Contact forces on a line: energy bounds for AAB, ABB and AABB with masses 1 : 4

Particles on a continuous line, at zero total momentum, have H = Σpᵢ²/2mᵢ − Σgᵢⱼ δ(xᵢ − xⱼ), with ħ = 1, masses m_A = 1 and m_B = 4, and couplings g_AA = −1, g_AB = 3 and g_BB = 3. Like particles are bosons. Bound the bottom E of the spectrum of AAB, ABB and AABB, and test its stability.

Bounds given as decimals are rounded outwards (lower ones down, upper ones up), and decimal values of ε down. Percentages come from the printed numbers.

Pairs. If the kinetic energy is shared out as Σaᵢⱼpᵢⱼ², with pᵢⱼ conjugate to xᵢ − xⱼ, each attractive pair contributes at least −g²/4a. With μ the reduced mass, the naive a = 1/[2μ(N − 1)], for N particles, drops the pairs' overall motion, and Hall and Post's a = (mᵢ + mⱼ)/(2μΣm) does not. Their optimized version also mixes spectators' momenta into each pᵢⱼ (particles are numbered alphabetically). Percentages are gaps to the best upper bound, relative to its size.
For AAB, the attractive pairs AB get a = 5/16 and E ≥ 2 × (−36/5) = −72/5 (136%), or a = 25/48 and E ≥ 2 × (−108/25) = −216/25 (42%). With p₁₃ = (p₁ − p₃)/2 − (75/188)p₂, the shares can be a = 0.6186, rounded down, and E ≥ −7.275 (19%).
For ABB, the attractive pairs AB and BB get a = (5/16, 1/8) and E ≥ 2 × (−36/5) − 18 = −162/5 (54%), or a = (25/72, 2/9) and E ≥ 2 × (−162/25) − 81/8 ≥ −23.09 (9.8%). Optimizing gained nothing, once the mixing was rounded to simple fractions.
For AABB, the attractive pairs AB and BB get a = (5/24, 1/12) and E ≥ 4 × (−54/5) − 27 = −351/5 (125%), or a = (5/16, 1/5) and E ≥ 4 × (−36/5) − 45/4 = −801/20 (28%). With p₁₃ = (p₁ − p₃)/2 − (53/148)p₂ − (47/148)p₄ and p₃₄ = (p₃ − p₄)/2, the shares can be a = (0.33946, 0.20480), rounded down, and E ≥ −37.50 (20%).

Orderings. Cut space into the orderings of the particles, and split each contact's g into shares y and y′ for the two orderings that meet there. In one ordering, give the particles numbers u that step up by y from left to right. Completing the squares |∂ᵢΨ + 2mᵢuᵢΨ|², with Σmu shifted to 0, absorbs those shares and leaves the energy ε = −2[Σmu² − (Σmu)²/Σm], so E ≥ min ε. One choice is y = g/2. Another is Barta's, 2mᵢuᵢ = −∂ᵢ ln ψ for ψ = exp(−Σκᵢⱼ|xᵢ − xⱼ|) with κ = μg, and then ε is ψ's local energy. Mirror images are counted together.
For AAB, κ = −1/2 (AA) and 12/5 (AB).
ordering | ε for y = g/2 | 2mu from ψ | its ε
AAB | −53/12 | −19/10, −29/10, 24/5 | −8.890
ABA | −9 | −19/10, 0, 19/10 | −3.610
Halving is limited by ABA, where u = (0, 3/2, 3) and E ≥ −2[18 − 9²/6] = −9 (48%). Barta's choice is limited by AAB, and gives E ≥ −8.890 (46%).
For ABB, κ = 12/5 (AB) and 6 (BB).
ordering | ε for y = g/2 | 2mu from ψ | its ε
ABB | −18 | −24/5, −18/5, 42/5 | −549/25
BAB | −36 | −42/5, 0, 42/5 | −441/25
Halving is limited by BAB, where u = (0, 3/2, 3) and E ≥ −2[153/4 − (27/2)²/9] = −36 (71%). Barta's choice is limited by ABB, and gives E ≥ −549/25 (4.5%).
For AABB, κ = −1/2 (AA), 12/5 (AB) and 6 (BB).
ordering | ε for y = g/2 | 2mu from ψ | its ε
AABB | −441/20 | −43/10, −53/10, −6/5, 54/5 | −761/20
ABAB | −261/5 | −43/10, −6, −1/2, 54/5 | −569/20
ABBA | −117/4 | −43/10, −6, 6, 43/10 | −27.49
BAAB | −101/4 | −54/5, 1/2, −1/2, 54/5 | −29.41
Halving is limited by ABAB, where u = (0, 3/2, 3, 9/2) and E ≥ −2[99 − 27²/10] = −261/5 (67%). Barta's choice is limited by AABB, and gives E ≥ −761/20 (22%).

Best shares. Maximizing min ε, with y + y′ ≥ g at each contact, is a convex problem, whose solution is rounded here. The last column compares its multipliers with the orderings' probabilities in the best one-term trial state, each rounded so that they add up to 1. For AAB:
ordering | y | ε | probability
AAB | −0.5, 1.75 | −6.250 | 0.556 / 0.483
ABA | 1.25, 1.25 | −6.250 | 0.444 / 0.517
So E ≥ −6.250 (2.5%, 0.06 s).
For ABB:
ordering | y | ε | probability
ABB | 1.853, 1.5 | −21.05 | 0.799 / 0.783
BAB | 1.147, 1.147 | −21.05 | 0.201 / 0.217
So E ≥ −21.05, and with six decimals in y, E ≥ −21.047 (0.12%, 0.01 s).
For AABB:
ordering | y | ε | probability
AABB | −0.5, 2.128, 1.5 | −31.36 | 0.359 / 0.330
ABAB | 1.356, 0.872, 1.386 | −31.38 | 0.269 / 0.273
ABBA | 1.614, 1.5, 1.614 | −31.36 | 0.319 / 0.342
BAAB | 1.644, −0.5, 1.644 | −31.35 | 0.053 / 0.055
So E ≥ −31.38, and with six decimals in y, E ≥ −31.36 (0.42%, 0.02 s).

Upper bounds. The state exp(−Σ c × gap between neighbours) is continuous if each rate c depends only on the two groups that the gap separates, and an ordering then has weight Π1/c, as does its mirror image.
For AAB, ψ has c = 19/10 (A|AB) and 24/5 (B|AA), and the weighted mean of its unrounded ε gives E ≤ −5.943. Rates (2.1, 4.5) give −6.062, and a sum of six such terms gives −6.095 (0.2 s).
For ABB, ψ has c = 24/5 (A|BB) and 42/5 (B|AB), and the weighted mean of its ε gives E ≤ −21. Rates (4.7, 8.5) give −21.014, and a sum of six such terms gives −21.022 (0.2 s).
For AABB, ψ has c = 43/10 (A|ABB), 54/5 (B|AAB), 48/5 (AA|BB) and 103/10 (AB|AB), and the weighted mean of its unrounded ε gives E ≤ −31.08. Rates (4.4, 11, 9.1, 11) give −31.16, and a sum of six such terms gives −31.23 (1.2 s).

Result. The same method bounds the fragments, whose energies are the break-up thresholds. For AAB, −6.250 ≤ E ≤ −6.095. The thresholds obey E(AB) ≥ −18/5 and E(AA) ≥ 0, so AAB is stable by at least 2.4. For ABB, −21.047 ≤ E ≤ −21.022. The thresholds obey E(BB) ≥ −9 and E(AB) ≥ −18/5, so ABB is stable by at least 12. For AABB, −31.36 ≤ E ≤ −31.23. The thresholds obey E(ABB) ≥ −21.05, E(BB) + E(AA) ≥ −9.00, E(AB) + E(AB) ≥ −7.20 and E(AAB) ≥ −6.25, so AABB is stable by at least 10.